Binary alloy on the double hcp lattice, with V₁, V₁′, V₁″ and ε_B

The infinite double hcp lattice has sites (0,0,0), (0,0,2) of type A and (0,1,−1), (1,0,1) of type B, repeated with periods (1,1,0), (−1,2,0) and (0,0,4), with metric R² = x² + xy + y² + 2z². Each site has an occupation n = 0 or 1, and H = Σ V nᵢnⱼ, counting each pair once, with couplings labelled by symmetry class. A solute atom also costs ε_B on type B. A solute atom has n = 1, and a host atom n = 0.

class | R² | example | pairs per site
1 | 3 | (0,0,0) to (1,0,1), A–B | 3
1′ | 3 | (0,0,0) to (1,1,0), A–A | 3/2
1″ | 3 | (1,0,1) to (0,2,1), B–B | 3/2

Bound the least energy per site E₀ at each concentration θ from 0 to 1/2, for (V₁, V₁′, V₁″, ε_B) = (3, 3, 2, 1) and (1, 1, 1, 1).

With spatial averages θ = ⟨n⟩ and P = ⟨nᵢnⱼ⟩, the energy per site is E = 3V₁P₁ + (3/2)V₁′P₁′ + (3/2)V₁″P₁″ + (1/2)ε_B θ_B. An inequality that holds in every state of a small cluster can be averaged over all the cluster's symmetry images. That makes it a linear constraint on these moments in any configuration, periodic or not. Below, a, b, c, … are the values on a cluster's sites, in order, and brackets give the classes of their pairs. Coexisting domains of two structures attain the chord between their points (θ, E). Kanamori's method proves a chord to be E₀ by writing E minus the chord as a sum of nonnegative terms. Overall θ = (θ_A + θ_B)/2.

For (3, 3, 2, 1), E = (1/2)θ_B + 9P₁ + (9/2)P₁′ + 3P₁″. A search of periodic cells suggests these structures, with moments (θ_A, θ_B, P₁, P₁′, P₁″):
I: the pure host; (0, 0, 0, 0, 0); θ = 0, E = 0
II: solute atoms only where 4x + 3z ≡ 0, 10 mod 12 (12-site cell, space group P6₃22); (1/3, 0, 0, 0, 0); θ = 1/6, E = 0
III: solute atoms only at (0,0,0), (0,2,1), (0,0,2), (2,0,3), with periods (2,2,0), (−2,4,0), (0,0,4) (16-site cell, space group P6₃/mmc); (1/4, 1/4, 0, 0, 0); θ = 1/4, E = 1/8
IV: solute atoms only where 4x − y ≡ 0, 2, 7, 8, 10, 11, 13, 14, 19 mod 21 (28-site cell, space group P6₃/m); (1/7, 4/7, 0, 0, 2/7); θ = 5/14, E = 8/7
V: solute atoms only where x + y ≡ 0 mod 2 (8-site cell, space group Pmma); (1/2, 1/2, 1/6, 1/6, 1/6); θ = 1/2, E = 3

Chord I–II is exact, as E = (1/2)θ_B + 9P₁ + (9/2)P₁′ + 3P₁″ ≥ 0.
On the regular tetrahedron a (2,−1,0), b (0,0,0), c (1,1,0), d (1,0,1) [types AAAB; ad, bd, cd in class 1; ab, ac, bc in 1′], the integer N = a+b+c+d has ⟨N⟩ = 3θ_A + θ_B and ⟨N²⟩ = 3θ_A + θ_B + 6P₁ + 6P₁′, so (N−1)(N−2) ≥ 0 gives L₁ = 1 − 3θ_A − θ_B + 3P₁ + 3P₁′ ≥ 0.
Chord II–III is exact, as E − ((3/2)θ − 1/4) = (1/4)L₁ + (33/4)P₁ + (15/4)P₁′ + 3P₁″ ≥ 0.
On the regular tetrahedron a (0,0,0), b (0,−1,1), c (1,0,1), d (−1,1,1) [types ABBB; ab, ac, ad in 1; bc, bd, cd in 1″], N = a+b+c+d has ⟨N⟩ = θ_A + 3θ_B and ⟨N²⟩ = θ_A + 3θ_B + 6P₁ + 6P₁″, so (N−1)(N−2) ≥ 0 gives L₂ = 1 − θ_A − 3θ_B + 3P₁ + 3P₁″ ≥ 0.
Chord III–IV is exact, as E − ((19/2)θ − 9/4) = (5/4)L₁ + L₂ + (9/4)P₁ + (3/4)P₁′ ≥ 0.
On (0,0,0), (0,−1,1), (1,0,1) [types ABB; ab, ac in 1; bc in 1″], (a+b+c−1)(a+b+c−2) ≥ 0 gives L₃ = 1 − θ_A − 2θ_B + 2P₁ + P₁″ ≥ 0.
Chord IV–V is exact, as E − (13θ − 7/2) = (3/2)L₁ + (1/2)L₂ + (3/2)L₃ ≥ 0.

The formation energies E − 17θ are −17/6 (II), −33/8 (III), −69/14 (IV) and −11/2 (V). A linear program at fixed θ also bounds E₀, starting from the range that the one-site moments leave each term alone (Fréchet's inequalities). The table gives its bound at the θ of II, III, IV and V as larger clusters are admitted, and the worst gap there, relative to the 11/8 by which V beats a random arrangement with the same θ, which has E = 35/8.

θ | 1/6 | 1/4 | 5/14 | 1/2 | gap
each term alone (Fréchet) | 0 | 0 | 3/28 | 1/4 | 200%
plus L on ≤ 3 sites | 0 | 0 | 3/28 | 7/4 | 91%
plus L on ≤ 4 sites | 0 | 1/8 | 8/7 | 3 | 0

For (1, 1, 1, 1), E = (1/2)θ_B + 3P₁ + (3/2)P₁′ + (3/2)P₁″. The candidates are:
I: θ = 0, E = 0
II: θ = 1/6, E = 0
III: θ = 1/4, E = 1/8
VI: solute atoms only where 2x + 2y + 5z ≡ 0, 1, 2 mod 10 (20-site cell, space group Cmcm); (2/5, 1/5, 0, 2/15, 0); θ = 3/10, E = 3/10
VII: solute atoms only where 2x + 2y + 5z ≡ 0, 1, 2, 6 mod 10 (20-site cell, space group Cmcm); (3/5, 1/5, 1/15, 4/15, 0); θ = 2/5, E = 7/10
V: θ = 1/2, E = 5/4

Chord I–II is exact, as E = (1/2)θ_B + 3P₁ + (3/2)P₁′ + (3/2)P₁″ ≥ 0.
Chord II–III is exact, as E − ((3/2)θ − 1/4) = (1/4)L₁ + (9/4)P₁ + (3/4)P₁′ + (3/2)P₁″ ≥ 0.
Chord III–VI is exact, as E − ((7/2)θ − 3/4) = (1/2)L₁ + (1/4)L₂ + (3/4)P₁ + (3/4)P₁″ ≥ 0.
On the rhombus a (0,1,−1), b (0,0,0), c (1,1,0), d (1,0,1) [types BAAB; ab, ac, bd, cd in 1; bc in 1′; ad in a further class 4″, with R² = 9], N = a+b+c+d has ⟨N⟩ = 2θ_A + 2θ_B and ⟨N²⟩ = 2θ_A + 2θ_B + 8P₁ + 2P₁′ + 2P₄″, so (N−1)(N−2) ≥ 0 gives 1 − 2θ_A − 2θ_B + 4P₁ + P₁′ + P₄″ ≥ 0. On the tetrahedron a (0,1,−1), b (1,0,1), c (−1,1,1), d (0,2,1) [types BBBB; bc, bd, cd in 1″; ab, ac, ad in 4″], N = b+c+d−a has ⟨N⟩ = 2θ_B and ⟨N²⟩ = 4θ_B + 6P₁″ − 6P₄″, so N(N−1) ≥ 0 gives θ_B + 3P₁″ − 3P₄″ ≥ 0. Adding these two with weights 3 and 1 cancels P₄″ and leaves L₄ = 3 − 6θ_A − 5θ_B + 12P₁ + 3P₁′ + 3P₁″ ≥ 0.
Chord VI–VII is exact, as E − (4θ − 9/10) = (2/5)L₁ + (1/5)L₂ + (1/10)L₄ + (3/5)P₁″ ≥ 0.
On (2,−1,0), (0,0,0), (1,1,0) [types AAA; all pairs in class 1′], (a+b+c−1)(a+b+c−2) ≥ 0 gives L₅ = 1 − 3θ_A + 3P₁′ ≥ 0.
On (0,0,0), (1,1,0), (1,0,1) [types AAB; ac, bc in 1; ab in 1′], (a+b+c−1)(a+b+c−2) ≥ 0 gives L₆ = 1 − 2θ_A − θ_B + 2P₁ + P₁′ ≥ 0.
Chord VII–V is exact, as E − ((11/2)θ − 3/2) = (1/2)L₂ + (1/4)L₅ + (3/4)L₆ ≥ 0.
The formation energies E − (13/2)θ are −13/12 (II), −3/2 (III), −33/20 (VI), −19/10 (VII) and −2 (V). At θ = 1/2 the linear program's bound, with Fréchet's inequalities always kept, drops from 5/4 to 7/6 without L₂, 6/5 without L₅ and 7/6 without L₆. No other single L matters there.

The searches whose results were kept took 0.09 s, with candidate clusters and inequalities already listed.